When does the finite-range well 1/r + 6r² first bind in two dimensions, |m| = 1? Pointwise and averaged bounds

Take H = −∇² − g v(r) (ħ = 1, mass ½) in the continuum in two dimensions, with v(r) = 1/r + 6r² for r < 1 and v = 0 beyond. Bound states with |m| = 1 appear at g = g₁, g₂, …. Write the radial function at zero energy as r f, and bound g₁ by iterating from f₀ = 1 − r²/2. Compare the start 1 − r⁴/3, and the case of |m| = 2.

Bounds are rounded outwards (lower ones down, upper ones up), and Temple's parameter ρ is rounded down. Errors and gaps come from the printed numbers.

Let h = Gf be the bounded solution of −h″ − 3h′/r = v f on r ≤ 1 with h′(1) = −2h(1), which joins on to the radial function 1/r outside. G has a positive kernel and eigenvalues 1/gⱼ, so g₁ lies between the extremes of f/Gf for any positive f (Collatz–Wielandt). Put fₙ₊₁ = Gfₙ.

v f₀ = 1/r − r/2 + 6r² − 3r⁴
f₁ = 11/12 − r/3 + r³/30 − r⁴/4 + r⁶/16
f₀/f₁ has its minimum 1/(11/12) = 12/11 ≈ 1.0909 at r = 0, and has an interior maximum just below 1.184 at r ≈ 0.50.
v f₁ = 11/(12r) − 1/3 + 83r²/15 − 9r³/4 + 21r⁵/80 − 3r⁶/2 + 3r⁸/8
f₂ = 377/480 − 11r/36 + r²/24 − 83r⁴/360 + 9r⁵/140 − r⁷/240 + 3r⁸/160 − r¹⁰/320
f₁/f₂ has its minimum (11/12)/(377/480) = 440/377 ≈ 1.1671 at r = 0, and has an interior maximum just below 1.1727 at r ≈ 0.44.

G is symmetric, so aᵢ₊ⱼ = ∫₀¹ r³ v fᵢ fⱼ dr depends only on i + j, and each aₖ/aₖ₊₁ is a Rayleigh quotient above g₁.
a₀ = 1/3 − 1/5 + 1 + 1/28 − 3/4 + 3/20 = 239/420 ≈ 0.5690476
a₁ = 10775/22176 ≈ 0.4858856, a₀/a₁ = 63096/53875 ≈ 1.171155
a₂ ≈ 0.41488992, a₁/a₂ = 50427000/43058803 ≈ 1.171119
a₃ ≈ 0.35426899, a₂/a₃ ≈ 1.171116
a₄ ≈ 0.30250571, a₃/a₄ ≈ 1.171115

Temple's inequality needs a number ρ ≤ g₂. Here Tr G = ∫₀¹ r v dr/2 = 5/4 = 1.25, so g₁ ≤ a₁/a₂ ≤ 1.172 gives g₂ ≥ 1/(5/4 − 1/1.172) ≥ 2.52. With ρ = 2.52, g₁ ≥ (ρaₖ₊₁ − aₖ)/(ρaₖ₊₂ − aₖ₊₁) if the numerator is positive, and k = 0 gives about 0.6553842/0.5596370. The row for fₙ gives the extremes of fₙ₋₁/fₙ, and then Temple's lower and Rayleigh's upper bound from the unrounded moments up to a₂ₙ, each pair with its relative gap.

iterate | least ratio | greatest | gap/g₁ | Temple | Rayleigh | gap/g₁
f₁ | 1.090 | 1.184 | 8.0% | 1.171088 | 1.1711195 | 0.0027%
f₂ | 1.1671 | 1.1727 | 0.48% | 1.17111463 | 1.171115057 | 0.000036%

A validated node count gives 1.171114972 < g₁ < 1.171114973, and g₂ ≈ 6.775. Measured from the middle of that interval, the last step divided the least ratio's error by 20 and Rayleigh's by 54. Knowing g₂ ≥ 6.77 would raise Temple's bound at f₂ to 1.171114954, and cut its error from 0.000029% to 1.6×10⁻⁶%.

Starting instead from f₀ = 1 − r⁴/3:
v f₀ = 1/r + 6r² − r³/3 − 2r⁶
f₁ = 131/120 − r/3 − r⁴/4 + r⁵/105 + r⁸/40
f₀/f₁ has its minimum 1/(131/120) = 120/131 ≈ 0.91603 at r = 0, and has its maximum (2/3)/(19/35) = 70/57 ≈ 1.2281 at r = 1. Indeed f₀ − (120/131)f₁ = r(840 − 287r³ − 24r⁴ − 63r⁷)/2751 ≥ 0.
v f₁ = 131/(120r) − 1/3 + 131r²/20 − 9r³/4 + r⁴/105 − 3r⁶/2 + 23r⁷/280 + 3r¹⁰/20
f₂ = 1091/1120 − 131r/360 + r²/24 − 131r⁴/480 + 9r⁵/140 − r⁶/5040 + 3r⁸/160 − 23r⁹/27720 − r¹²/1120
f₁/f₂ has its minimum (131/120)/(1091/1120) = 3668/3273 ≈ 1.1207 at r = 0, and has its maximum (19/35)/(25507/55440) = 30096/25507 ≈ 1.1799 at r = 1. Indeed f₁ − (3668/3273)f₂ = r(6756596 − 4236540r + 5067447r³ − 5672304r⁴ + 20174r⁵ + 361746r⁷ + 84364r⁸ + 90783r¹¹)/90727560 ≥ 0.
a₀ = 1/3 + 1 − 2/21 − 2/5 + 1/99 + 1/21 = 3104/3465 ≈ 0.8958153
a₁ = 158579/207900 ≈ 0.7627658, a₀/a₁ = 186240/158579 ≈ 1.174430
a₂ ≈ 0.6510003, a₁/a₂ ≈ 1.171683
So a₁/a₂ gives g₁ ≤ 1.17169, an error of 0.049% instead of 0.00039%, and f₁/f₂ lies between 1.120 and 1.1800, a gap of 5.1% instead of 0.48%.

For |m| = 2, the radial function is r²f, −h″ − 5h′/r = v f with h′(1) = −4h(1), and aᵢ₊ⱼ = ∫₀¹ r⁵ v fᵢ fⱼ dr. From f₀ = 1 − 2r²/3:
v f₀ = 1/r − 2r/3 + 6r² − 4r⁴
f₁ = 29/72 − r/5 + 2r³/63 − 3r⁴/16 + r⁶/15
f₀/f₁ has its minimum 1/(29/72) = 72/29 ≈ 2.4828 at r = 0, and has its maximum (1/3)/(191/1680) = 560/191 ≈ 2.9319 at r = 1.
v f₁ = 29/(72r) − 1/5 + 617r²/252 − 111r³/80 + 9r⁵/35 − 9r⁶/8 + 2r⁸/5
f₂ = 26977/188160 − 29r/360 + r²/60 − 617r⁴/8064 + 37r⁵/1200 − 9r⁷/2695 + 3r⁸/256 − r¹⁰/350
f₁/f₂ has its minimum (29/72)/(26977/188160) = 227360/80931 ≈ 2.8093 at r = 0, and has its maximum (191/1680)/(969/24640) = 8404/2907 ≈ 2.8910 at r = 1.
a₀ = 1/5 − 4/21 + 3/4 + 4/81 − 4/5 + 2/9 = 2621/11340 ≈ 0.2311287
a₁ = 57797/720720 ≈ 0.08019342, a₀/a₁ = 1499212/520173 ≈ 2.882141
a₂ ≈ 0.027828808, a₁/a₂ ≈ 2.881669
a₃ ≈ 0.0096575563, a₂/a₃ ≈ 2.881558
a₄ ≈ 0.0033515369, a₃/a₄ ≈ 2.881531
Tr G² = 421/3200 ≈ 0.13156 and g₁ ≤ a₁/a₂ ≤ 2.882 allow ρ = 9.46. Temple's quotient at f₂ is about 0.063531675/0.022047983, so the moments give 2.8815186 ≤ g₁ ≤ 2.8815307, while f₁/f₂ lies between 2.809 and 2.8910. These gaps are 0.00042% and 2.8% of the node count's g₁ ≈ 2.88152.